Frustrating spins 1 on a 6-site fragment of the face-centred cubic lattice

All 6 sites have spin s = 1. H = Σ J Sᵢ·Sⱼ over 9 bonds:
J = 1 on 1–2, 2–3, 2–5, 2–6, 4–5
J = x on 2–4, 3–5, 3–6, 5–6
As x rises from 0, bound the first point x* at which the ground state's total spin changes.

Bounds are rounded outwards (lower ones down, upper ones up), and the intercepts and slopes of the states' lines are rounded up. Percentages come from the printed bounds.

Write H = A + xB. For x ≤ 0, Lieb–Mattis applies to the sublattices {1,3,5,6} and {2,4}, of spins 4×1 = 4 and 2×1 = 2, so S = 2. Let E be the lowest energy with S = 2, and F that of the other 6 sectors. Certified diagonalization (<0.1 s) gives, at x = 0:
S | multiplets | energy ≥ | slope ⟨B⟩ ≤
0 | 15 | −4.646 | −1.105
1 | 36 | −5.602 | 0.670
2 | 40 | −6.577 | 3.413
3 | 29 | −5.792 | 2.692
4 | 15 | −4.120 | 2.522
5 | 5 | −0.087 | 3.346
The one sector left out has energy ≥ 4.999.

Split B into solvable pieces, with S(…) summing spins:
  0.5 S(3,5,6)² ≥ 0
  S₂·S₄ ≥ −1×(1 + 1) = −2
Subtract the squares' s(s+1) terms, 1.5×2 = 3. So B ≥ −2 − 3 = −5. By Weyl, F ≥ −5.792 − 5x while E's state at x = 0 gives E ≤ −6.576 + 3.413x, so x* ≥ 0.784/8.413 ≥ 0.0931.

E and F are concave, so they lie above their chords and below their states' lines ⟨A⟩ + x⟨B⟩. The spin holds while one of E's lines is under F's chords, and has changed once one of F's lines is under E's chords. A coarse scan first finds the spin changed at x = 1.5, so start there.
x = 1.5: E ≥ −8.539 with line −3.671 − 3.244x, and F ≥ −8.974 (S = 1) with line −2.694 − 4.185x.
  −6.576 + 3.413x minus F's chord is −0.784 at 0 and 7.5175 at 1.5, so x* ≥ 1.5×0.784/8.3015 ≥ 0.14.
  −2.694 − 4.185x minus E's chord is 3.883 at 0 and −0.4325 at 1.5, so x* ≤ 1.5×3.883/4.3155 ≤ 1.35.
x = 1: E ≥ −7.001 with line −4.148 − 2.851x, and F ≥ −7.001 (S = 1) with line −3.374 − 3.624x.
  −6.576 + 3.413x minus F's chord is −0.784 at 0 and 3.838 at 1, so x* ≥ 1×0.784/4.622 ≥ 0.16.
  −3.374 − 3.624x minus E's chord is 0.003 at 1 and −0.271 at 1.5, so x* ≤ 1 + 0.5×0.003/0.274 ≤ 1.01.
x = 0.5: E ≥ −5.838 with line −5.163 − 1.347x, and F ≥ −5.599 (S = 1) with line −4.914 − 1.368x.
  −6.576 + 3.413x minus F's chord is −0.784 at 0 and 0.7295 at 0.5, so x* ≥ 0.5×0.784/1.5135 ≥ 0.25.
x = 0.4: E ≥ −5.75 with line −5.618 − 0.327x, and F ≥ −5.503 (S = 1) with line −5.272 − 0.574x.
  [0, 0.4] is safe: at worst, where two of E's lines meet at 0.958/3.74, −5.701 < −5.607.
  [0.4, 0.5] is safe: at worst, where two of E's lines meet at 0.455/1.02, −5.763 < −5.548.
  −5.163 − 1.347x minus F's chord is −0.2375 at 0.5 and 0.491 at 1, so x* ≥ 0.5 + 0.5×0.2375/0.7285 ≥ 0.66.
x = 0.8: E ≥ −6.4586 with line −4.4309 − 2.5346x, and F ≥ −6.3182 (S = 1) with line −3.803 − 3.1438x.
  [0.5, 0.8] is safe: at worst, where two of E's lines meet at 0.7321/1.1876, −5.993 < −5.879.
  −4.148 − 2.851x minus F's chord is −0.1106 at 0.8 and 0.002 at 1, so x* ≥ 0.8 + 0.2×0.1106/0.1126 ≥ 0.9964.
x = 0.998: E ≥ −6.9943 with line −4.1505 − 2.8494x, and F ≥ −6.9928 (S = 1) with line −3.3785 − 3.6214x.
  [0.8, 0.998] is safe: at worst, at 0.998, −6.994 < −6.993.
  −4.1505 − 2.8494x minus F's chord is −0.0014012 at 0.998 and 0.0011 at 1, so x* ≥ 0.998 + 0.002×0.0014012/0.0025012 ≥ 0.9991.
  −3.3785 − 3.6214x minus E's chord is 0.0011 at 1 and −0.2716 at 1.5, so x* ≤ 1 + 0.5×0.0011/0.2727 ≤ 1.0021.

So 0.9991 ≤ x* ≤ 1.0021. The width is 0.30% of the lower end, and Weyl's bound reached 9.3% of that end. To first order in x, S = 1 would cross at (−5.602 + 6.577)/(3.413 − 0.67) ≈ 0.355. Classical spins start to cant near 0.250. Further diagonalization finds a ground state with S = 1 at x = 1.01, 1.5, 2, 3, 5 and 10.